Raising a lower bound with batches of operators: 8 electrons in 6 orbitals of VF(CO)₅

VF(CO)₅, octahedral at the metal. Bond lengths in Å: C5–O6 1.15. We keep 8 electrons in 6 localized RHF/6-31G orbitals, and freeze the other 94. Filled in the mean field: 1 = sp(C5), 2 = π(C5–O6), 3 = π′(C5–O6), 4 = dx²−y²(V). Empty: 5 = π*′(C5–O6), 6 = π*(C5–O6).

Let a_p and b_p remove an up and a down electron from orbital p, and E_pq = a_p†a_q + b_p†b_q. Then H = Σ h_pq E_pq + ½ Σ (pq|rs) (E_pq E_rs − δ_qr E_ps) is defined by these rounded integrals, with h_pq = h_qp and (pq|rs) = (qp|rs) = (rs|pq). Any others are set to zero. That can drop small repulsion integrals, apart from their mean field, which we add to h. With that and the rounding, this H is only a model of the active space. Energies are in millihartree.
h11 = −3448, h22 = −3530, h33 = −3527, h44 = −2260, h55 = −3120, h66 = −3056, h12 = 2, h13 = 3, h14 = −9, h24 = 138, h26 = 82, h34 = −13, h35 = 72, h45 = −68, h46 = 266, h56 = −1
(11|11) = 659, (11|22) = 357, (11|33) = 365, (11|44) = 327, (11|55) = 501, (11|66) = 498, (22|22) = 642, (22|33) = 581, (22|44) = 198, (22|55) = 477, (22|66) = 492, (33|33) = 628, (33|44) = 197, (33|55) = 513, (33|66) = 463, (44|44) = 418, (44|55) = 255, (44|66) = 278, (55|55) = 552, (55|66) = 497, (66|66) = 531
(12|12) = 15, (13|13) = 18, (14|14) = 19, (15|15) = 66, (16|16) = 63, (23|23) = 27, (25|25) = 13, (26|26) = 133, (35|35) = 144, (36|36) = 13, (46|46) = 45, (56|56) = 22
(11|24) = −34, (11|26) = 100, (11|35) = 108, (11|45) = 13, (11|46) = −58, (22|26) = −125, (22|35) = −108, (22|45) = 13, (22|46) = −65, (33|24) = −12, (33|26) = −100, (33|35) = −118, (33|45) = 14, (33|46) = −61, (44|26) = 44, (44|35) = 39, (44|45) = −12, (44|46) = 57, (55|24) = −25, (55|35) = 20, (55|45) = 16, (55|46) = −64, (66|24) = −28, (66|26) = 22, (66|35) = 18, (66|45) = 12, (66|46) = −66
(12|14) = −13, (12|16) = 30, (13|15) = 34, (14|16) = −28, (23|56) = 16, (24|26) = −18, (24|35) = −15, (24|46) = 15, (25|36) = 13, (26|35) = 113

E₀ is the lowest energy of this finite-basis H for 8 electrons with total spin 0. ⟨H⟩ is linear in the moments γ_pq = ⟨E_pq⟩ and Γ(pq|rs) = ⟨E_pq E_rs⟩ − δ_qr γ_ps, the spin-free one- and two-electron reduced density matrices (RDMs). As H is real, we can take the state to be real, with γ_pq = γ_qp and Γ(pq|rs) = Γ(rs|pq) = Γ(qp|sr). Minimizing ⟨H⟩ over all values of the moments that meet a chosen set of necessary conditions is a semidefinite program, and gives a lower bound (the variational 2-RDM method, or bootstrap).

Our operators are the excitations E_pq, the triplet excitations M_pq = √6 b_p†a_q, the singlet pairs S_pq = b_q a_p + b_p a_q, the triplet pairs T_pq = √6 a_q a_p, the hole pairs S† and T†, and c_p = √2 a_p and c†. The square roots only clear fractions. Averaging a state over all directions of its spin leaves γ and Γ unchanged, so we always do so, for trial states too. Then γ and Γ determine the averages of our operators' products.

The N-representability conditions that we impose are:
- Sum rules, two for the number of electrons and one for the total spin: Σ γ_pp = 8, Σ_r Γ(pq|rr) = 7γ_pq and Σ_r Γ(pr|rq) = −2γ_pq.
- Box bounds: 0 ≤ γ_pp ≤ 2, 0 ≤ Γ(pp|qq) ≤ 4, and any other γ is within ±1 and Γ within ±2.
- ⟨A†A⟩ ≥ 0 for each single operator A above.
- The square O†O has ⟨O†O⟩ ≥ 0 for every real combination O of the operators in a chosen basis, so that their moment matrix ⟨A†B⟩ is positive semidefinite. It has a block for each type of operator, and the constant 1 counts as type E. Complete blocks give the P (S, T), Q (S†, T†) and G (E, M) conditions.

This H is small enough to diagonalize, so we do that first. To make a trial state, we take the main kets of the exact lowest state, and optimize and round their amplitudes. This trial state, which we don't normalize, gives an upper bound. In its kets, pq creates the singlet pair a_p†b_q† + a_q†b_p†, and pp creates a_p†b_p†.
ψ = 200|11 22 33 44⟩ − 24|11 22 44 55⟩ − 21|11 33 44 66⟩ − 13|11 26 35 44⟩ − 11|22 33 44 55⟩ − 10|22 33 44 66⟩ − 8|11 22 33 66⟩ + 6|11 26 33 44⟩ + 5|11 22 35 44⟩ + 5|11 26 44 55⟩ + 5|11 35 44 66⟩ + 3|11 23 44 56⟩ + 2|11 44 55 66⟩ − 2|22 35 44 66⟩ + 2|22 44 55 66⟩ − 2|26 33 44 55⟩ + 2|33 44 55 66⟩
Its energy is U ≈ −15313.401, and its correlation energy, counted from its first ket, is 72. The orbitals hold 1.99, 1.95, 1.95, 2.00, 0.06 and 0.06 electrons, each rounded separately. By the gap we mean U minus the lower bound, and by a gain or loss a rise or fall of the lower bound. We also solve with complete blocks beforehand, and use that bound and E₀ to judge our progress and decide when to stop.

We start with these operators in the basis:
Complete blocks: M
The bound is then −16680.

For a large molecule, one solve for each operator is too slow, so here we add batches of up to 6. A candidate is an operator or small group that would give its block a negative eigenvalue at the minimizer, and its square is that of the lowest eigenvector. In each round we shortlist up to 80 candidates, by cheap estimates that use ψ. Choices are made before rounding, and ties or very near ties are broken arbitrarily. Gains, losses and computed bounds follow from the rounded gaps, so a very small gain or loss shows as zero. Moments, matrix entries, weights and other diagnostics are each rounded from unrounded values, so they can disagree in the last digits, or show as zero when small. Numbers are computed in floating point unless they are called proved. Proved bounds are rounded outwards, and the windows between them come from the printed numbers, as do percentages. By the minimizer we mean the optimal moments, taken near their analytic centre if they aren't unique.

If a square averages to −v at the minimizer, forcing it up to zero should raise the bound by about kv²/2, where k is its stiffness. A new operator often gains more than that, since it allows other squares too. One extra solve gives the stiffness of every square: 1/k = gᵀ(∇²Φ)⁻¹g, where g is the gradient of that average with respect to the independent moments, and Φ = −μ Σ log det is the interior-point solver's barrier, summed over the blocks and scalar inequalities, at the central path's point with μ = gap/200.

Candidates can overlap, if they push the minimizer the same way. With C_ij = g_iᵀ(∇²Φ)⁻¹g_j, the overlap of two is C_ij/√(C_ii C_jj), and a batch's joint estimate is the maximum of w·v − wᵀCw/2 over weights w ≥ 0. We fill batches in several ways: by violation per operator, by estimate per operator, by whatever adds most to the joint estimate per operator, and by estimate within each of the two most promising blocks, if that gives a full batch that is new. To offset the factors √6, we divide the violations in blocks M, T and T† by 3 before comparing them. We then solve again for each batch and keep the best. The gains of single candidates and pairs are shown only for comparison, and the pairs are mostly those with the lowest and highest overlaps.

The dual solution is a certificate: it writes ⟨H⟩ as the bound plus nonnegative terms, such as weighted squares. A term's slack is its value in ψ, so the slacks add up to the gap and show where the bound, or ψ, falls short. In a tight certificate, an operator's square can therefore have a large weight only if the operator nearly annihilates ψ. A certificate's split into squares isn't unique, so squares that we quote in different places can come from different splits.

Round 1. The gap is 1367.
Terms with most slack, taking at most one from each block: the square of M52 − 0.62 M36 + 0.41 M32 − 0.33 M25 + … with weight 36 has 226.
The off-diagonal moments that lower the minimizer's energy most, relative to ψ, are Γ(26|35) = −2.00 (−0.27 in ψ; coefficient 226 in ⟨H⟩, counting every term with this moment), Γ(22|35) = 1.36 (0.07 in ψ; coefficient −216 in ⟨H⟩) and Γ(26|33) = 1.36 (0.09 in ψ; coefficient −200 in ⟨H⟩).
The candidates in any of the batches:
add | lowest eigenvector of the enlarged matrix | eigenvalue −v | eigenvector's square in ψ | k | kv²/2 | gain
E25, E63 | 0.7 E63 − 0.7 E25 | −1.3 | 0.86 | 350 | 296 | 233
E26, E53 | 0.7 E26 + 0.7 E53 | −1.3 | 0.74 | 400 | 338 | 266
E36, E52 | 0.7 E36 − 0.7 E52 | −1.3 | 0.86 | 350 | 296 | 233
S44†, S46† | 0.7 S44† + 0.7 S46† | −1.3 | <0.01 | 450 | 380 | 208
T23, T25, T36 | 0.6 T23 − 0.6 T25 + 0.6 T36 | −3.1 | 2.2 | 220 | 1057 | 457
T23†, T25†, T36† | 0.6 T23† − 0.6 T25† + 0.6 T36† | −5.1 | 0.10 | 270 | 3511 | 787
Some pairs of them:
one | other | overlap | gain from both
E25, E63 | E36, E52 | 0.98 | 241
E25, E63 | S44†, S46† | −0.05 | 387
S44†, S46† | T23, T25, T36 | −0.07 | 641
T23, T25, T36 | T23†, T25†, T36† | 0.94 | 787
The batches:
filled by | candidates | sum of estimates | joint estimate | gain
most violated | E25, E63; E36, E52; E26, E53 | 930 | 690 | 336
highest estimates | T23†, T25†, T36†; T23, T25, T36 | 4568 | 3518 | 787
best joint estimate | T23†, T25†, T36†; S44†, S46† | 3891 | 3900 | 960
We keep S44†, S46†, T23†, T25† and T36†. Since S44† puts an electron into the nearly full dx²−y²(V), it nearly annihilates ψ, and its square averages to only 0.0060 there. The new certificate has S44† in the square of S44† + 0.74 S46†, with weight 105.

Round 2. The gap is 407.
Slack in each block or other part of the certificate, leaving out any that rounds to zero: single operators 4, M 387, S† 1, T† 15.
The candidates in any of the batches:
add | eigenvector | −v | in ψ | k | kv²/2 | gain
S11† | 0.8 S44† + 0.6 S11† + 0.2 S46† | −1.0 | 0.02 | 12 | 6 | 4
S22†, S66† | 0.6 S22† + 0.5 S44† + 0.5 S66† + 0.2 S46† | −1.5 | 0.76 | 100 | 113 | 67
S24† | 0.8 S46† + 0.5 S24† + 0.2 S44† | −0.50 | <0.001 | 250 | 31 | 26
S26† | 0.7 S26† + 0.7 S44† + 0.2 S46† | −0.60 | 0.030 | 200 | 36 | 26
S45† | 0.7 S44† − 0.7 S45† − 0.3 S46† | −0.91 | 0.004 | 71 | 29 | 17
S55† | 0.7 S44† − 0.5 S46† + 0.5 S55† | −0.62 | 0.94 | 33 | 6 | 8
T34† | 0.7 T25† + 0.7 T34† − 0.1 T36† − 0.09 T23† | −1.4 | 0.07 | 12 | 12 | 18
Some pairs of them:
one | other | overlap | gain from both
S22†, S66† | S26† | 0.65 | 122
S22†, S66† | S55† | 0.11 | 78
S24† | S45† | −0.06 | 46
S45† | S55† | 0.52 | 20
The batches:
filled by | candidates | sum of estimates | joint estimate | gain
most violated | S11†; S45†; S22†, S66†; S55†; S26† | 190 | 136 | 173
highest estimates | S22†, S66†; S26†; S24†; S45†; T34† | 221 | 143 | 147
best joint estimate | S22†, S66†; S45†; S24†; S11†; T34† | 191 | 148 | 143
block S† only | S22†, S66†; S26†; S24†; S45†; S55† | 215 | 142 | 148
We keep S11†, S22†, S26†, S45†, S55† and S66†. The new certificate has S66† in the square of S22† − 0.56 S26† + 0.53 S11† + 0.37 S66† + …, with weight 64, and its cross terms with S66† supply 94 of the coefficient 133 of Γ(26|26) in ⟨H⟩.

Round 3. The gap is 233.8.
Terms with most slack: the square of M36 − 0.42 M52 + 0.25 M32 − 0.18 M25 + … with weight 103 has 73; the square of T25† − 0.91 T23† − 0.8 T36† with weight 84 has 23.
The candidates in any of the batches:
add | eigenvector | −v | in ψ | k | kv²/2 | gain
E23, E32 | 0.7 E23 + 0.7 E32 | −0.082 | 0.044 | 360 | 1.2 | 2.2
E26, E35, E53, E62 | 0.6 E35 + 0.6 E26 + 0.4 E53 + 0.4 E62 | −0.91 | 0.34 | 220 | 91 | 100.4
S14† | 0.7 S14† − 0.4 S11† + 0.4 S46† − 0.3 S22† + … | −0.060 | 0.10 | 22 | <0.1 | 0.1
S24† | 0.6 S24† + 0.6 S46† − 0.3 S22† + 0.2 S44† + … | −0.18 | 0.021 | 140 | 2.3 | 5.1
S33† | 0.7 S33† + 0.5 S22† + 0.4 S11† + 0.3 S55† + … | −0.78 | 0.25 | 110 | 33 | 31.2
S34† | 0.8 S45† + 0.4 S34† + 0.3 S46† − 0.1 S22† + … | −0.067 | 0.0070 | 140 | 0.3 | 0.8
S35† | 0.7 S35† + 0.5 S11† + 0.4 S26† − 0.2 S22† + … | −0.44 | 0.10 | 220 | 21 | 26.8
S36† | 0.7 S36† − 0.6 S45† − 0.2 S26† − 0.2 S11† + … | −0.078 | 0.032 | 130 | 0.4 | 1.0
T13† | 0.9 T36† + 0.4 T23† + 0.1 T25† − 0.05 T13† | −0.0013 | 0.060 | 92 | <0.1 | 0.0
Some pairs of them:
one | other | overlap | gain from both
E23, E32 | S33† | 0.48 | 31.2
E26, E35, E53, E62 | T13† | −0.35 | 100.4
S14† | S36† | 0.00 | 1.1
S33† | S35† | 0.70 | 40.2
The batches:
filled by | candidates | sum of estimates | joint estimate | gain
most violated | S33†; S35†; E26, E35, E53, E62 | 145 | 144 | 156.0
highest estimates | S33†; E26, E35, E53, E62; S35† | 145 | 144 | 156.0
best joint estimate | S33†; E26, E35, E53, E62; T13† | 124 | 158 | 147.2
block E only | E26, E35, E53, E62; E23, E32 | 92.2 | 100 | 100.6
block S† only | S33†; S35†; S24†; S36†; S34†; S14† | 57.0 | 37 | 44.9
We keep E26, E35, E53, E62, S33† and S35†. The new certificate has E62 in the square of E35 + 0.92 E26 + 0.52 E62 + 0.51 E53, with weight 93, and its cross terms with E62 supply 96 of the coefficient 226 of Γ(26|35) in ⟨H⟩.

Round 4. The gap is 77.8.
Slack by part: single operators 3, E 35, M 16, S† 15, T† 9.
The candidates in any of the batches:
add | eigenvector | −v | in ψ | k | kv²/2 | gain
1 | 0.6 E35 + 0.6 E26 + 0.3 E62 − 0.3 + … | −0.073 | 0.19 | 790 | 2.1 | 3.3
E11, E22 | 0.5 E22 − 0.5 E35 − 0.4 E11 − 0.4 E26 + … | −0.82 | 0.13 | 90 | 30 | 58.0
E11, E33 | 0.5 E33 − 0.5 E26 − 0.4 E11 − 0.4 E35 + … | −0.81 | 0.14 | 94 | 31 | 57.6
E16 | 0.7 E35 + 0.5 E26 + 0.3 E16 + 0.3 E62 + … | −0.042 | 0.12 | 54 | <0.1 | 0.1
E22 | 0.6 E35 + 0.6 E26 + 0.4 E53 − 0.3 E22 + … | −0.25 | 0.37 | 200 | 6.3 | 9.1
E33 | 0.6 E26 + 0.6 E35 + 0.4 E62 − 0.3 E33 + … | −0.25 | 0.37 | 180 | 5.6 | 8.7
E42 | 0.7 E42 − 0.6 E35 − 0.4 E26 − 0.2 E62 + … | −0.094 | 0.080 | 250 | 1.1 | 2.7
E44 | 0.6 E35 + 0.6 E26 + 0.3 E62 − 0.1 E44 + … | −0.074 | 0.21 | 500 | 1.4 | 3.0
E64 | 0.6 E35 + 0.6 E26 + 0.3 E62 − 0.004 E64 + … | −0.000022 | 0.16 | 19000 | <0.1 | 0.0
S12† | 0.7 S33† + 0.5 S12† + 0.3 S22† − 0.2 S44† + … | −0.10 | 0.005 | 23 | 0.1 | 0.1
S16† | 0.7 S16† − 0.5 S33† − 0.3 S11† − 0.2 S22† + … | −0.16 | 0.039 | 19 | 0.2 | 0.2
S23†, S25†, S36† | 0.7 S23† − 0.5 S25† − 0.5 S36† − 0.03 S45† + … | −0.56 | 0.022 | 210 | 33 | 29.7
S24† | 0.7 S24† − 0.5 S22† − 0.4 S11† − 0.3 S33† + … | −0.10 | 0.045 | 220 | 1.1 | 2.1
T56† | 0.8 T23† + 0.5 T36† − 0.2 T25† − 0.09 T56† | −0.032 | 0.046 | 990 | 0.5 | 1.6
Some pairs of them:
one | other | overlap | gain from both
1 | E33 | 0.87 | 41.0
1 | E44 | 0.90 | 3.4
1 | T56† | −0.81 | 13.2
E42 | S24† | 0.38 | 3.7
The batches:
filled by | candidates | sum of estimates | joint estimate | gain
most violated | E11, E22; E33; S23†, S25†, S36† | 68.6 | 42 | 63.0
highest estimates | E11, E33; S23†, S25†, S36†; E22 | 70.3 | 42 | 63.0
best joint estimate | E11, E33; E64; E22; T56†; E16 | 37.8 | 66 | 64.1
block E only | E11, E33; E22; 1; E44; E42 | 41.9 | 37 | 68.9
block S† only | S23†, S25†, S36†; S24†; S16†; S12† | 34.4 | 35 | 30.0
We keep the constant, E11, E22, E33, E42 and E44.

Round 5. The gap is 8.93.
Slack by part: single operators 1.1, E 1.9, M 3.4, S† 1.3, T† 1.2.
Off the diagonal, the energy is lowered most by Γ(26|35) = −0.297 (−0.271 in ψ; coefficient 226 in ⟨H⟩), Γ(26|26) = −0.229 (−0.199 in ψ; coefficient 133 in ⟨H⟩) and Γ(35|35) = −0.254 (−0.226 in ψ; coefficient 144 in ⟨H⟩).
The candidates in any of the batches:
add | eigenvector | −v | in ψ | k | kv²/2 | gain
E24 | 0.8 E35 − 0.4 E26 − 0.3 E24 + 0.2 E42 + … | −0.0039 | 0.0049 | 1800 | 0.01 | 0.05
E25 | 0.7 E25 − 0.6 E35 + 0.4 E26 + 0.05 E42 + … | −0.021 | 0.0051 | 57 | 0.01 | 0.01
E36 | 0.7 E36 + 0.6 E26 − 0.2 E35 − 0.1 E33 + … | −0.021 | 0.0051 | 53 | 0.01 | 0.01
E45 | 0.7 E45 + 0.5 E26 − 0.5 E35 − 0.2 E11 + … | −0.0088 | 0.0020 | 290 | 0.01 | 0.01
E46 | 0.8 E46 + 0.4 E11 − 0.2 E35 + 0.2 E26 + … | −0.019 | 0.011 | 950 | 0.17 | 0.40
E54 | 0.7 E35 + 0.4 E26 − 0.004 E54 + 0.4 + … | −0.000027 | 0.0029 | 610000 | <0.01 | 0.00
E66 | 0.6 E42 − 0.4 E35 − 0.3 E66 + 0.5 + … | −0.0016 | 0.0037 | 6900 | 0.01 | 0.02
S23† | 0.6 S23† + 0.6 S33† − 0.4 S22† + 0.3 S11† + … | −0.019 | 0.0091 | 90 | 0.02 | 0.03
S24† | 0.7 S24† − 0.5 S11† − 0.5 S33† − 0.2 S22† + … | −0.019 | 0.0077 | 350 | 0.06 | 0.17
S34† | 0.6 S34† + 0.5 S11† + 0.5 S33† − 0.2 S35† + … | −0.012 | 0.0067 | 340 | 0.02 | 0.04
T14†, T16† | 0.7 T14† + 0.7 T16† − 0.1 T23† + … | −0.041 | 0.0084 | 510 | 0.43 | 0.54
T26† | 0.7 T26† − 0.5 T25† − 0.5 T36† + 0.07 T23† | −0.025 | 0.0036 | 25 | 0.01 | 0.00
T34† | 0.7 T23† − 0.6 T34† − 0.3 T25† − 0.08 T36† | −0.0081 | 0.010 | 490 | 0.02 | 0.05
T35† | 0.7 T35† + 0.5 T25† + 0.4 T36† + 0.05 T23† | −0.036 | 0.0043 | 21 | 0.01 | 0.01
T56† | T23† + 0.1 T36† − 0.06 T56† − 0.05 T25† | −0.019 | 0.0021 | 5800 | 1.0 | 1.08
Some pairs of them:
one | other | overlap | gain from both
E25 | E36 | 0.91 | 0.02
E25 | T26† | 0.94 | 0.01
E25 | T35† | 0.92 | 0.01
E54 | T56† | −0.24 | 1.08
The batches:
filled by | candidates | sum of estimates | joint estimate | gain
most violated | E36; E25; E46; S23†; S24†; T35† | 0.28 | 0.25 | 0.54
highest estimates | T56†; T14†, T16†; E46; S24†; S34† | 1.68 | 1.4 | 1.75
best joint estimate | T56†; T14†, T16†; E54; S24†; E24 | 1.50 | 1.5 | 1.86
block T† only | T56†; T14†, T16†; T34†; T35†; T26† | 1.47 | 1.4 | 1.66
block E only | E46; E24; E25; E36; E45; E66 | 0.22 | 0.22 | 0.66
We keep E24, E54, S24†, T14†, T16† and T56†. Since E24 puts an electron into the nearly full π(C5–O6), it nearly annihilates ψ, and its square averages to only 0.047 there.

Round 6. The gap is 7.07.
Terms with most slack: the square of E35 + 0.95 E26 − 0.41 E22 + 0.69 + … with weight 187 has 1.5; the square of M66 + M55 + 0.89 M33 + 0.85 M22 + … with weight 125 has 0.8; the square of S11† + 0.33 S33† + 0.15 S22† + 0.12 S55† + … with weight 102 has 0.6.
The candidates in any of the batches:
add | eigenvector | −v | in ψ | k | kv²/2 | gain
E25 | 0.7 E25 + 0.5 E26 − 0.4 E35 − 0.1 E33 + … | −0.022 | 0.0051 | 50 | 0.01 | 0.01
E36 | 0.7 E36 + 0.6 E26 − 0.3 E35 − 0.1 E33 + … | −0.019 | 0.0050 | 45 | 0.01 | 0.01
E45 | 0.7 E45 + 0.5 E26 − 0.5 E35 − 0.1 E11 + … | −0.010 | 0.0016 | 310 | 0.02 | 0.02
E66 | 0.7 E26 + 0.3 E66 − 0.3 E42 − 0.5 + … | −0.0012 | 0.0021 | 28000 | 0.02 | 0.05
S22, S33, S55, S66 | 0.7 S66 + 0.7 S55 + 0.1 S33 + 0.1 S22 | −0.060 | 0.045 | 170 | 0.31 | 0.25
S15† | 0.7 S15† − 0.4 S45† + 0.3 S11† + 0.3 S22† + … | −0.0037 | 0.0069 | 740 | 0.01 | 0.01
S16† | 0.7 S16† − 0.4 S11† + 0.4 S45† − 0.3 S44† + … | −0.0036 | 0.0057 | 750 | <0.01 | 0.01
S23† | 0.6 S23† − 0.6 S22† + 0.5 S33† − 0.2 S44† + … | −0.018 | 0.0084 | 86 | 0.01 | 0.02
S23†, S56† | 0.8 S23† − 0.4 S22† + 0.3 S33† − 0.2 S44† + … | −0.033 | 0.0044 | 80 | 0.04 | 0.86
S34† | 0.7 S34† + 0.5 S11† + 0.5 S33† − 0.2 S35† + … | −0.010 | 0.0060 | 390 | 0.02 | 0.05
S36† | 0.6 S46† + 0.6 S11† + 0.4 S36† − 0.2 S44† + … | −0.0047 | 0.0060 | 430 | <0.01 | 0.02
T26† | 0.7 T26† − 0.5 T25† − 0.5 T36† + 0.1 T23† + … | −0.034 | 0.0035 | 20 | 0.01 | 0.01
T34† | 0.7 T34† + 0.5 T25† + 0.4 T36† − 0.3 T23† + … | −0.012 | 0.0024 | 340 | 0.02 | 0.03
Some pairs of them:
one | other | overlap | gain from both
E25 | E36 | 0.90 | 0.01
E25 | T26† | 0.96 | 0.01
E36 | T34† | −0.02 | 0.04
E66 | S23† | −0.05 | 0.06
The batches:
filled by | candidates | sum of estimates | joint estimate | gain
most violated | E25; E36; S23†; T26†; S34†; E45 | 0.08 | 0.03 | 0.06
highest estimates | S22, S33, S55, S66; T34†; S34† | 0.35 | 0.36 | 0.34
best joint estimate | S22, S33, S55, S66; T34†; E66 | 0.35 | 0.36 | 0.31
block S† only | S23†, S56†; S34†; S15†; S16†; S36† | 0.07 | 0.07 | 1.01
We keep S15†, S16†, S23†, S34†, S36† and S56†. To see why S23† and S56† go together, note that S23†|11 26 35 44⟩ = S56†|11 22 33 44⟩ and S23†|11 23 44 56⟩ = −2 S56†|11 22 33 44⟩. In ψ, |11 26 35 44⟩, |11 23 44 56⟩ and |11 22 33 44⟩ have amplitudes −13, 3 and 200, so they cancel in S23† + 0.095 S56†. Its square averages to 0.0029 in ψ, against 0.020 for S23† alone. The new certificate has S56† in the square of S23† − 0.13 S36† + 0.12 S56† − 0.07 S45† + …, with weight 89, and its cross terms with S56† supply 21 of the coefficient 26 of Γ(25|36) in ⟨H⟩.

Round 7. The gap is 6.06.
Off the diagonal, the energy is lowered most by Γ(26|26) = −0.24 (−0.20 in ψ; coefficient 133 in ⟨H⟩), Γ(35|35) = −0.260 (−0.226 in ψ; coefficient 144 in ⟨H⟩), Γ(22|35) = 0.083 (0.069 in ψ; coefficient −216 in ⟨H⟩) and Γ(33|35) = 0.042 (0.035 in ψ; coefficient −236 in ⟨H⟩).
The candidates in any of the batches:
add | eigenvector | −v | in ψ | k | kv²/2 | gain
E25 | 0.7 E25 + 0.7 E35 − 0.2 E22 + 0.08 E11 + … | −0.012 | 0.0055 | 240 | 0.02 | 0.01
E36 | 0.7 E36 − 0.6 E26 + 0.3 E35 − 0.1 E42 + … | −0.010 | 0.0051 | 250 | 0.01 | 0.01
E66 | 0.7 E26 − 0.2 E42 + 0.2 E66 − 0.5 + … | −0.0011 | 0.0019 | 44000 | 0.03 | 0.05
S22, S33, S55, S66 | 0.7 S55 + 0.7 S66 + 0.1 S33 + 0.1 S22 | −0.039 | 0.045 | 180 | 0.14 | 0.11
S25† | 0.6 S25† + 0.4 S34† − 0.4 S23† − 0.3 S36† + … | −0.0044 | 0.0048 | 820 | 0.01 | 0.03
T13† | 0.6 T23† − 0.6 T13† − 0.5 T25† − 0.3 T36† + … | −0.0092 | 0.0024 | 57 | <0.01 | 0.00
T15† | 0.6 T15† + 0.5 T23† − 0.5 T14† − 0.3 T25† + … | −0.0039 | 0.0063 | 200 | <0.01 | 0.00
T24† | 0.7 T24† − 0.4 T36† − 0.4 T25† − 0.3 T23† + … | −0.011 | 0.0023 | 140 | 0.01 | 0.01
T26†, T35† | 0.7 T35† + 0.7 T26† + 0.2 T14† + 0.09 T16† + … | −0.030 | 0.0018 | 68 | 0.03 | 0.05
T34† | 0.7 T34† − 0.5 T23† + 0.4 T25† + 0.3 T14† + … | −0.0080 | 0.0014 | 410 | 0.01 | 0.02
Some pairs of them:
one | other | overlap | gain from both
E25 | E36 | 0.76 | 0.02
E66 | S22, S33, S55, S66 | −0.18 | 0.18
S22, S33, S55, S66 | T26†, T35† | 0.54 | 0.14
The batches:
filled by | candidates | sum of estimates | joint estimate | gain
most violated | E25; E36; S22, S33, S55, S66 | 0.17 | 0.15 | 0.34
highest estimates | S22, S33, S55, S66; E66; E25 | 0.19 | 0.20 | 0.19
best joint estimate | S22, S33, S55, S66; E66; S25† | 0.18 | 0.20 | 0.24
block T† only | T26†, T35†; T34†; T24†; T13†; T15† | 0.05 | 0.06 | 0.09
We keep E25, E36, S22, S33, S55 and S66.

Round 8. The gap is 5.72.
Slack by part: single operators 0.2, E 2.0, M 1.2, S 0.5, S† 1.2, T† 0.6.
The candidates in any of the batches:
add | eigenvector | −v | in ψ | k | kv²/2 | gain
E23 | 0.9 E25 + 0.2 E23 + 0.2 E36 − 0.03 E42 + … | −0.0031 | 0.0045 | 13000 | 0.06 | 0.08
E32 | 0.9 E36 + 0.3 E32 + 0.2 E25 + 0.09 E42 + … | −0.0046 | 0.0045 | 11000 | 0.12 | 0.13
E45 | 0.7 E45 + 0.5 E36 + 0.3 E35 − 0.2 E11 + … | −0.0064 | 0.0035 | 710 | 0.01 | 0.03
E46 | 0.7 E35 − 0.6 E46 − 0.3 E25 − 0.2 E22 + … | −0.0074 | 0.0035 | 430 | 0.01 | 0.02
E52 | 0.9 E25 − 0.5 E36 + 0.05 E52 + … | −0.0046 | 0.0076 | 6400 | 0.07 | 0.07
E56 | E36 − 0.2 E56 − 0.1 E25 − 0.04 E26 + … | −0.0039 | 0.0048 | 8200 | 0.06 | 0.08
E63 | 0.8 E36 − 0.5 E25 + 0.05 E63 + … | −0.0039 | 0.0068 | 6700 | 0.05 | 0.07
E65 | 0.9 E25 + 0.3 E36 − 0.2 E65 + 0.06 E42 + … | −0.0044 | 0.0057 | 11000 | 0.11 | 0.12
S11 | 0.7 S55 + 0.7 S66 + 0.1 S33 + 0.08 S11 + … | −0.025 | 0.021 | 2300 | 0.72 | 0.31
S15 | 0.7 S55 + 0.7 S66 + 0.1 S33 − 0.08 S15 + … | −0.00035 | 0.041 | 2400 | <0.01 | 0.00
S16 | 0.7 S55 + 0.7 S66 + 0.1 S33 − 0.1 S16 + … | −0.00058 | 0.041 | 1900 | <0.01 | 0.00
S24 | 0.7 S55 + 0.7 S66 + 0.1 S33 + 0.018 S24 + … | −0.00066 | 0.042 | 2900 | <0.01 | 0.01
S26 | 0.7 S66 + 0.6 S55 + 0.3 S26 + 0.1 S33 + … | −0.0042 | 0.035 | 2300 | 0.02 | 0.04
S44 | 0.8 S66 + 0.6 S55 + 0.1 S22 + 0.03 S44 + … | −0.0031 | 0.038 | 2900 | 0.01 | 0.03
S12† | 0.6 S12† + 0.5 S16† − 0.4 S44† + 0.3 S35† + … | −0.0048 | 0.0041 | 290 | <0.01 | 0.00
S25† | 0.6 S23† − 0.5 S25† + 0.3 S44† − 0.3 S34† + … | −0.0058 | 0.0035 | 1000 | 0.02 | 0.06
T26†, T35† | 0.7 T35† + 0.7 T26† + 0.2 T14† + 0.05 T16† + … | −0.027 | 0.0013 | 180 | 0.07 | 0.70
Some pairs of them:
one | other | overlap | gain from both
E46 | E65 | −0.05 | 0.15
E63 | E65 | −0.24 | 0.23
S15 | S24 | 0.86 | 0.01
S24 | S44 | 0.92 | 0.04
The batches:
filled by | candidates | sum of estimates | joint estimate | gain
most violated | S11; E46; E45; S25†; S12†; E32 | 0.88 | 0.88 | 0.58
highest estimates | S11; E32; E65; E52; E56; E23 | 1.14 | 1.0 | 0.84
best joint estimate | S11; E32; E52; E65; T26†, T35† | 1.09 | 1.0 | 1.21
block S only | S11; S26; S44; S24; S16; S15 | 0.75 | 0.70 | 0.42
block E only | E32; E65; E52; E56; E23; E63 | 0.47 | 0.24 | 0.58
We keep E32, E52, E65, S11, T26† and T35†.

With 47 operators added, the bound is −15317.91 and the gap is 4.51. We stop here, because little is left to gain in this way.

To judge what completing one block would gain, we can add up kv²/2 over the negative eigenvectors that it would have at the last minimizer:
block | lowest eigenvalue | Σ kv²/2 | gain
E | −0.014 | 0.05 | 0.36
S | −0.0088 | 0.06 | 0.10
S† | −0.0088 | 0.02 | 0.12
T | 0.020 | 0 | 0.00
T† | −0.021 | 0.04 | 0.09
Completing every block, which gives all of P, Q and G, would leave a gap of 3.80. Adding the T1 and T2 conditions as well, ⟨O†O + OO†⟩ ≥ 0 for every cubic O, would leave 0.797.

Call an orbital full if it holds over 1.5 electrons in ψ, empty if under 0.5, and otherwise half-full. This is what the bound loses when a whole class of operators is taken out of the basis, leaving aside the constant and any linear operators:
block | takes electrons from | puts them into | operators | loss
E | full | full | 7 | 30.8
E | empty | full | 4 | 151.7
E | full | empty | 4 | 151.2
E | empty | empty | 1 | 0.08
M | full | full | 16 | 32.8
M | empty | full | 8 | 14.90
M | full | empty | 8 | 1.23
M | empty | empty | 4 | 0.97
S | full, full | – | 3 | 0.62
S | empty, empty | – | 2 | 0.62
S† | – | full, full | 7 | 26.8
S† | – | empty, full | 7 | 3.54
S† | – | empty, empty | 3 | 19.11
T† | – | full, full | 2 | 1.88
T† | – | empty, full | 5 | 3.12
T† | – | empty, empty | 1 | 0.81

The sum-of-squares certificate for the conditions that we chose, rounded to rational numbers and verified in exact arithmetic, proves E₀ ≥ −15317.92. These are some of its main squares:
weight | operator | slack
243 | S11† + 0.07 S35† + 0.06 S55† + 0.06 S66† + … | 0.15
241 | M44 + 0.67 M66 + 0.67 M55 + 0.64 M22 + … | 0.18
222 | E35 + 0.67 E26 − 0.39 E22 + 0.56 + … | 1.26
112 | E26 + 0.27 E11 − 0.26 E33 − 0.19 E42 + … | 0.42
53 | M66 + 0.93 M55 + 0.89 M33 + 0.88 M22 + … | 0.08
36 | T25† + 0.94 T36† + … | 0.41
Note that S11†|22 33 44 55⟩ = S55†|11 22 33 44⟩. These kets have amplitudes −11 and 200 in ψ, so they cancel in S11† + 0.055 S55†. Its square averages to 0.011 in ψ, against 0.023 for S11† alone.

With the trial state, we have proved −15317.92 ≤ E₀ ≤ −15313.40, a window of 4.52, or 6.3% of ψ's correlation energy. Our earlier diagonalization gave E₀ ≈ −15313.96, so the lower bound is off by 3.96 and the upper by 0.56.